Two-sided bounds on the ionization energies of HAsS

HAsS lies in the yz plane, with z pointing from As to S and H on the +y side. It has As–H = 1.56 Å, As–S = 2.06 Å and ∠HAsS = 101°. Ĥ is the Coulomb Hamiltonian of 12 electrons (38 more are frozen) in 9 orbitals: 15a′² 16a′² 17a′² 18a′² 6a″² 19a′² of Hartree–Fock (RHF) in cc-pVDZ, and the 3 virtual combinations closest to the STO-3G space. Its rounded integrals define a finite-basis problem, not the continuum one. Energies are in eV, with totals counted from E(RHF) = −2632.268 Eh. The Fock levels are 15a′ −26.42 (62% on S), 16a′ −20.05 (51% on As), 17a′ −13.77 (42% on As), 18a′ −11.72, 6a″ −10.51 (63% on S), 19a′ −9.38 (72% on S), 7a″ 1.20 (63% on As), 20a′ 8.09 (56% on As) and 21a′ 9.22 (49% on As). Percentages are uncertified weights of orbitals on atoms and, below, of vectors in excitations i → a of the RHF determinant (only the largest are listed).

ψ is the lowest of 1316 ¹A′ states (in Cs). Bound the vertical ionization energies I₁ ≤ I₂ ≤ …, counted within each symmetry, to ²A′ and ²A″ states of HAsS⁺ in the same orbitals, with trial spaces of up to n + 1 holes and n particles (1h, 2h1p, …) and sharp floors under higher levels. Bounds are rounded outwards. Widths are taken from the printed bounds; other table entries, intermediate steps and diagnostics use unrounded values.

As exceptions, the intervals for I + ε and comparisons between bounds come from the printed numbers. In the tables, the Ritz value θ₁ is an upper bound, and so is rounded up.

A converged Temple bound fixes ψ's energy at −2.0086. Counted from there, Ritz values θ_j are upper bounds on I_j. Let W be the Gram matrix of their residuals, with W₁₁ = σ₁². Let β_m be level m + 1, rounded down after an untimed diagonalization and proved by a Cholesky factorization, so that I_(m+1) ≥ β_m. If θ_m < β_m, the eigenvalues of the m×m matrix θ_j δ_jk − W_jk/√((β_m − θ_j)(β_m − θ_k)) are lower bounds on I₁ to I_m (Lehmann; Temple for m = 1).

²A′ has 3080 states, beginning with 88% 19a′ hole, 79% 18a′ hole, 44% 17a′ hole and 59% 6a″ 19a′ → 7a″, and β₁ = 10.92, β₂ = 12.57 and β₃ = 13.06. The bare 19a′ hole has θ = 9.384 + 2.009, and 32% of its variance is from 2h1p terms; its largest part is 9.6% 6a″² 19a′ → 7a″². At 3h2p, θ₁ = 8.887, θ₂ = 11.175, W₁₁ = 10.21, W₂₂ = 9.386 and |W₁₂| = 1.723. Temple gives I₁ ≥ 8.887 − 10.21/(10.92 − 8.887) ≈ 3.86. For m = 2 the diagonal is 8.887 − 10.21/3.683 = 6.11 and 11.175 − 9.386/1.395 = 4.45, and the coupling 1.723/√(3.683×1.395) = 0.760, so I₁ ≥ 4.15 and I₂ ≥ 6.41.
space | size | ms | θ₁ | σ₁ | I₁ ≥ (m = 1) | I₁ ≥ (m = 2) | I₁ ≥ (m = 3) | I₂ without β₁ | I₃ without β₂
1h | 5 | 23 | 11.40 | 8.72 | – | – | – | ≤ 13.74 | ≤ 15.78
2h1p | 67 | 22 | 10.10 | 6.38 | −39.57 | −526 | – | [−6.35, 12.50] | ≤ 14.06
3h2p | 422 | 32 | 8.89 | 3.19 | 3.86 | 4.15 | −63.08 | [6.41, 11.18] | [6.98, 12.92]
4h3p | 1322 | 250 | 8.70 | 1.56 | 7.60 | 8.03 | 7.48 | [9.21, 10.99] | [9.64, 12.63]
5h4p | 2411 | 2300 | 8.649 | 0.589 | 8.496 | 8.559 | 8.569 | [10.80, 10.94] | [12.07, 12.59]
6h5p | 2965 | 4700 | 8.6439 | 0.135 | 8.6358 | 8.6391 | 8.6397 | [10.917, 10.930] | [12.557, 12.577]
At 6h5p, m = 3 is 1.9 times as tight as Temple. At 3h2p, m = 3 is 14 times looser than Temple.

²A″ has 2968 states, beginning with 91% 6a″ hole, 75% 19a′² → 7a″, 80% 18a′ 19a′ → 7a″ and 79% 18a′ 19a′ → 7a″, and β₁ = 11.57, β₂ = 13.40 and β₃ = 14.48. The bare 6a″ hole has θ = 10.511 + 2.009, and 20% of its variance is from 2h1p terms; its largest part is 5.2% 18a′ 6a″² → 7a″ 20a′. At 3h2p, Temple gives I₁ ≥ 10.764 − 2.137²/(11.57 − 10.764) ≈ 5.09.
space | size | ms | θ₁ | σ₁ | I₁ ≥ (m = 1) | I₁ ≥ (m = 2) | I₁ ≥ (m = 3)
1h | 1 | 10 | 12.52 | 7.06 | – | – | –
2h1p | 47 | 28 | 11.93 | 6.09 | – | – | –
3h2p | 382 | 36 | 10.77 | 2.14 | 5.09 | −9.10 | −69.21
4h3p | 1282 | 270 | 10.70 | 1.30 | 8.78 | 9.58 | 10.03
5h4p | 2335 | 2700 | 10.662 | 0.288 | 10.569 | 10.630 | 10.639
6h5p | 2873 | 5400 | 10.6601 | 0.0982 | 10.6494 | 10.6564 | 10.6574
At 5h4p, m = 3 is 4.0 times as tight as Temple. At 3h2p, m = 3 is 14 times looser than Temple.

The best bounds, including those from β, compare with Koopmans' theorem (ε is the Fock level, as rounded) as follows, for the distinct tabulated levels enclosed to within 2 eV:
state | largest part | I | width/I | Koopmans' −ε | I + ε
1 ²A′ | 88% 19a′ hole | [8.6397, 8.6439] | 0.049% | 9.38 | [−0.7403, −0.7361]
1 ²A″ | 91% 6a″ hole | [10.6574, 10.6601] | 0.025% | 10.51 | [0.1474, 0.1501]
2 ²A′ | 79% 18a′ hole | [10.92, 10.930] | 0.092% | 11.72 | [−0.800, −0.790]
3 ²A′ | 44% 17a′ hole | [12.57, 12.577] | 0.056% | – | –